Replacing the long-range repulsion in a nine-dot piece of the triangular lattice by a short-range lower bound

The dots, with one orbital each, lie on a triangular grid:

   1       2
 3   4   5
       6   7   8
             9

The 12 nearest-neighbour bonds are 3–4–…–9, 1–3, 1–4, 2–5, 4–6, 5–7 and 7–9. The Hamiltonian is H = −t Σ hᵢⱼ + U Σ nᵢ↑nᵢ↓ + Σ Vᵢⱼnᵢnⱼ, where hᵢⱼ = Σσ (c†ᵢσ cⱼσ + h.c.) hops along a bond. Here t = 1 and U = 12, so energies are in units of t. The last sum has each pair of dots once. At r spacings apart, Vᵢⱼ is 3/r rounded to 0.01.

E₀ is the lowest energy of this finite extended Hubbard model with four electrons. How much of the repulsion can a short-range model keep, while staying below it as an operator?

Bounds are rounded outwards (lower ones down, upper ones up), and the uniform repulsion W is rounded down. Errors come from the printed numbers.

Up to one-body terms the repulsion is ½Σᵢⱼ Vᵢⱼnᵢnⱼ, with Vᵢᵢ = U. Its rows for inequivalent dots are:
dot 1: 12.00, 1.50, 3.00, 3.00, 1.73, 1.50, 1.13, 0.87, 0.83
dot 2: 1.50, 12.00, 1.13, 1.73, 3.00, 1.50, 1.73, 1.50, 1.13
dot 3: 3.00, 1.13, 12.00, 3.00, 1.50, 1.73, 1.13, 0.83, 0.87
dot 4: 3.00, 1.73, 3.00, 12.00, 3.00, 3.00, 1.73, 1.13, 1.13
dot 5: 1.73, 3.00, 1.50, 3.00, 12.00, 3.00, 3.00, 1.73, 1.50
dot 6: 1.50, 1.50, 1.73, 3.00, 3.00, 12.00, 3.00, 1.50, 1.73

Put xᵢ = nᵢ − ρᵢ, with ρ = (0.43, 0.77, 0.51, 0.31, 0.32, 0.41, 0.31, 0.43, 0.51) rounded from the symmetry-averaged density of H's numerical ground state, so that Σxᵢ = 0; all eigenvalues below are on such neutral vectors. If V − W is positive semidefinite on them, dropping ½x·(V − W)x can only lower the energy. This is Onsager's argument, and it leaves the repulsion W and a one-body potential. The simpler model's ground state, tried in the full H, also gives an upper bound. A uniform on-site W can be as large as V's least eigenvalue, 7.889, whose charge pattern is (0.13, −0.22, 0.12, −0.53, 0.53, 0.24, −0.53, 0.13, 0.12). With W = 7.88, the dropped term's mean in H's numerical ground state is spread over V's eigenvectors as follows.

eigenvalue v | ⟨x²⟩ along it | ½(v − 7.88)⟨x²⟩
7.889 | 0.3122 | 0.001
8.513 | 0.3525 | 0.112
8.737 | 0.2589 | 0.111
8.960 | 0.4260 | 0.230
8.995 | 0.4066 | 0.227
10.965 | 0.1969 | 0.304
11.822 | 0.1049 | 0.207
14.833 | 0.0772 | 0.268

A small semidefinite program then chooses, for each of two ranges, a W that is positive semidefinite on neutral vectors and makes that mean nearly least, and V − W ⪰ 0 is checked exactly after rounding. The table has one entry of each symmetry class where some W isn't 0.

dot or pair | V | W on-site | W up to one bond
1 | 12.00 | 8.52 | 11.05
2 | 12.00 | 9.36 | 9.23
3 | 12.00 | 9.24 | 11.11
4 | 12.00 | 7.60 | 10.25
5 | 12.00 | 7.41 | 9.17
6 | 12.00 | 8.55 | 9.11
1–3 | 3.00 | 0 | 2.19
1–4 | 3.00 | 0 | 1.85
2–5 | 3.00 | 0 | 0.28
3–4 | 3.00 | 0 | 1.88
4–5 | 3.00 | 0 | 0.92
4–6 | 3.00 | 0 | 0.96
5–6 | 3.00 | 0 | 0.93

Each interacting model's energy is certified by Cholesky factorization in every spin sector, in about 0.1 s. The best determinant found, with Sᶻ = 1, gives 3.028, which is 0.455 above the last row's upper bound. Errors are measured from that bound, as shares of this correlation energy.

W | largest eigenvalue of V − W | dropped term's mean in H's state | Σ⟨nᵢ↑nᵢ↓⟩ in the simpler model | E₀ ≥ | E₀ ≤ | lower bound's error
none (Hartree) | 14.83 | 9.872 | 0.54 | −11.988 | 6.244 | 3200%
uniform on-site | 6.95 | 1.460 | 0.10 | 0.431 | 2.982 | 471%
on-site | 6.34 | 0.853 | 0.09 | 1.327 | 2.871 | 274%
up to one bond | 1.77 | 0.241 | 0.06 | 2.282 | 2.654 | 64%
all of V | 0.00 | 0.000 | 0.04 | 2.572 | 2.573 | –

A lower bound loses the dropped mean plus whatever the simpler model gains by relaxing: in the row “uniform on-site”, 1.460 + 0.682 = 2.142. Cutting V off in the fluctuations x, while keeping the one-body potential, isn't safe. Taking U alone or U and the bonds' Vᵢⱼ as W leaves least eigenvalues of −4.11 and −4.09 in V − W, and gives energies of about 5.302 and 2.738, both above E₀. The uniform model's lowest state is a singlet, while the full model's is a triplet.